Casimir inequalities for a spin-(1, ½, ½, 1, 1) Heisenberg strip with five sites, one triangle and one pentagon per cell

Each cell n ∈ ℤ has spins aₙ, bₙ, cₙ, dₙ and fₙ of lengths 1, ½, ½, 1 and 1 (ħ = 1), and

H = Σₙ [aₙ·bₙ + aₙ·cₙ + bₙ·cₙ + bₙ·dₙ + cₙ·fₙ + dₙ·aₙ₊₁ + fₙ·aₙ₊₁].

Bound the ground-state energy per cell, e, in exact rationals by adding angular momenta.

Bounds and percentage ranges are rounded outwards (lower ends down, upper ends up), but a fraction's decimal after ≈ is rounded to the nearest. The gap and percentages come from the printed bounds.

Averaged over n, let x = ⟨aₙ·bₙ + aₙ·cₙ⟩/2, y = ⟨bₙ·cₙ⟩, z = ⟨bₙ·dₙ + cₙ·fₙ⟩/2 and u = ⟨dₙ·aₙ₊₁ + fₙ·aₙ₊₁⟩/2, so that e = 2x + y + 2z + 2u. A block here is two groups of spins, with one coupling inside each and one between them. The pairs in a group of total length A add up to [A(A + 1) − Σs(s + 1)]/2, and groups of lengths A ≥ B have a scalar product in [−B(A + 1), AB]. A block's lowest level, averaged over its images under the lattice's symmetries, is a linear inequality on the means, and a linear program combines these.

Single bonds give x ≥ −1, y ≥ −3/4, z ≥ −1 and u ≥ −2, so e ≥ −2 − 3/4 − 2 − 4 = −35/4 = −8.75.

Blocks of three spins:
- With b₁ + c₁ of length 0 or 1, a₁·(b₁ + c₁) + 2 b₁·c₁ is at least 0 − 3/2 = −3/2 or −2 + 1/2 = −3/2, so x + y ≥ −3/4 (the last optimum had −7/4).
- b₁·(a₁ + d₁) ≥ −½×(2 + 1), so x + z ≥ −3/2 (was −2).
- a₂·(d₁ + f₁) ≥ −1×(2 + 1), so u ≥ −3/2 (was −2).
Then e = (x + y) + (x + z) + z + 2u ≥ −3/4 − 3/2 − 1 − 3 = −25/4 = −6.25. An optimal point is x = −1/2, y = −1/4, z = −1, u = −3/2. Such blocks of four, five or six gain nothing in x, y, z and u alone.

Bring in the uncoupled p = ⟨bₙ·aₙ₊₁ + cₙ·aₙ₊₁⟩/2, which must cancel in the end:
- a₂·(d₁ + f₁ + b₂ + c₂) ≥ −1×(3 + 1), so x + u ≥ −2.
- With b₁ + c₁ of length 0 or 1, −a₂·(b₁ + c₁) + b₁·c₁ is at least 0 − 3/4 = −3/4 or −1 + 1/4 = −3/4, so y − 2p ≥ −3/4.
- (c₁ + f₁ + a₂)² ≥ 3/4 (spin ½ or more) puts its three pairs' sum at or above (3/4 − 3/4 − 2×2)/2, so z + u + p ≥ −2.
Then e = (2/5)(x + y) + (4/5)(x + z) + (4/5)(x + u) + (3/5)(y − 2p) + (6/5)(z + u + p) ≥ −3/10 − 6/5 − 8/5 − 9/20 − 12/5 = −119/20 = −5.95. An optimal point is x = −3/5, y = −3/20, z = −9/10, u = −7/5, p = 3/10.

Bring in the uncoupled q = ⟨bₙ·fₙ + cₙ·dₙ⟩/2, which must cancel in the end:
- With b₁ + c₁ of length 0 or 1, (b₁ + c₁)·(a₁ + d₁ + f₁) + 4 b₁·c₁ is at least 0 − 3 = −3 or −4 + 1 = −3, so x + 2y + z + q ≥ −3/2.
- With b₁ + d₁ + a₂ of length ½, 3/2 or 5/2, −3 c₁·(b₁ + d₁ + a₂) + b₁·d₁ + b₁·a₂ + d₁·a₂ is at least −3/4 − 2 = −11/4, −9/4 − 1/2 = −11/4 or −15/4 + 2 = −7/4, so −3y + z + u − 2p − 3q ≥ −11/4.
Then e = (x + 2y + z + q) + (x + u) + (1/3)(−3y + z + u − 2p − 3q) + (2/3)(z + u + p) ≥ −3/2 − 2 − 11/12 − 4/3 = −23/4 = −5.75. An optimal point is x = −2/3, y = −1/12, z = −5/6, u = −4/3, p = 1/6, q = 1/6.

All two-group blocks of up to six among seven consecutive spins (ordered a₁, b₁, c₁, d₁, f₁, a₂, …), with 18 unknowns, stay at −23/4. The uncoupled p and q were picked with hindsight, by trying subsets of the means in this program's certificate.

From above, take products of blocks in which two groups at full length are coupled to their least total spin. The projection theorem gives the moments, and a bond between blocks has their product. Periods of 1 and 2 cells were searched.
- Single spins, repeated every two cells: point a₁, d₁, f₁, b₂, c₂ up and b₁, c₁, a₂, d₂, f₂ down. Then x = −1/2, y = 1/4, z = −1/2 and u = −1, so e ≤ −15/4 = −3.75.
- Pairs: nothing lower was found.
- Up to five spins, repeated every two cells: couple d₁ + f₁ + b₂ + c₂ (spin 3) with a₂ to total spin 2, pointing down, so that, for example, ⟨d₁·a₂⟩ = −4/3, ⟨a₂·b₂⟩ = −2/3, ⟨dᶻ₁⟩ = −8/9, ⟨bᶻ₂⟩ = −4/9 and ⟨aᶻ₂⟩ = 2/3; likewise d₂ + f₂ + b₃ + c₃ with a₃, pointing up. Then x = −2/3, y = 1/4, z = −32/81 and u = −4/3, so e ≤ −1471/324 ≈ −4.5401.

Numerically, locally translation-invariant density matrices on 8 spins certify e ≥ −5.307 (2 s for the best cluster tried), and a matrix-product state of bond dimension 32 certifies e ≤ −5.204 (1 s). The gap between the rational bounds −23/4 and −1471/324 is 1.21, about 23% of |e| ≈ 5.204. By the numerical bounds, the rational lower bound's own error is 36 to 46% of that gap.

The matrix-product state has x = −0.476, y = 0.139, z = −0.867, u = −1.329, p = 0.396 and q = −0.319 (uncertified). Its excess over −23/4 is the sum of each inequality's slack times its multiplier:

inequality | slack | multiplier | product
x + 2y + z + q ≥ −3/2 | 0.116 | 1 | 0.116
x + u ≥ −2 | 0.195 | 1 | 0.195
−3y + z + u − 2p − 3q ≥ −11/4 | 0.302 | 1/3 | 0.101
z + u + p ≥ −2 | 0.200 | 2/3 | 0.133

These products, from the rounded means, add up to 0.545.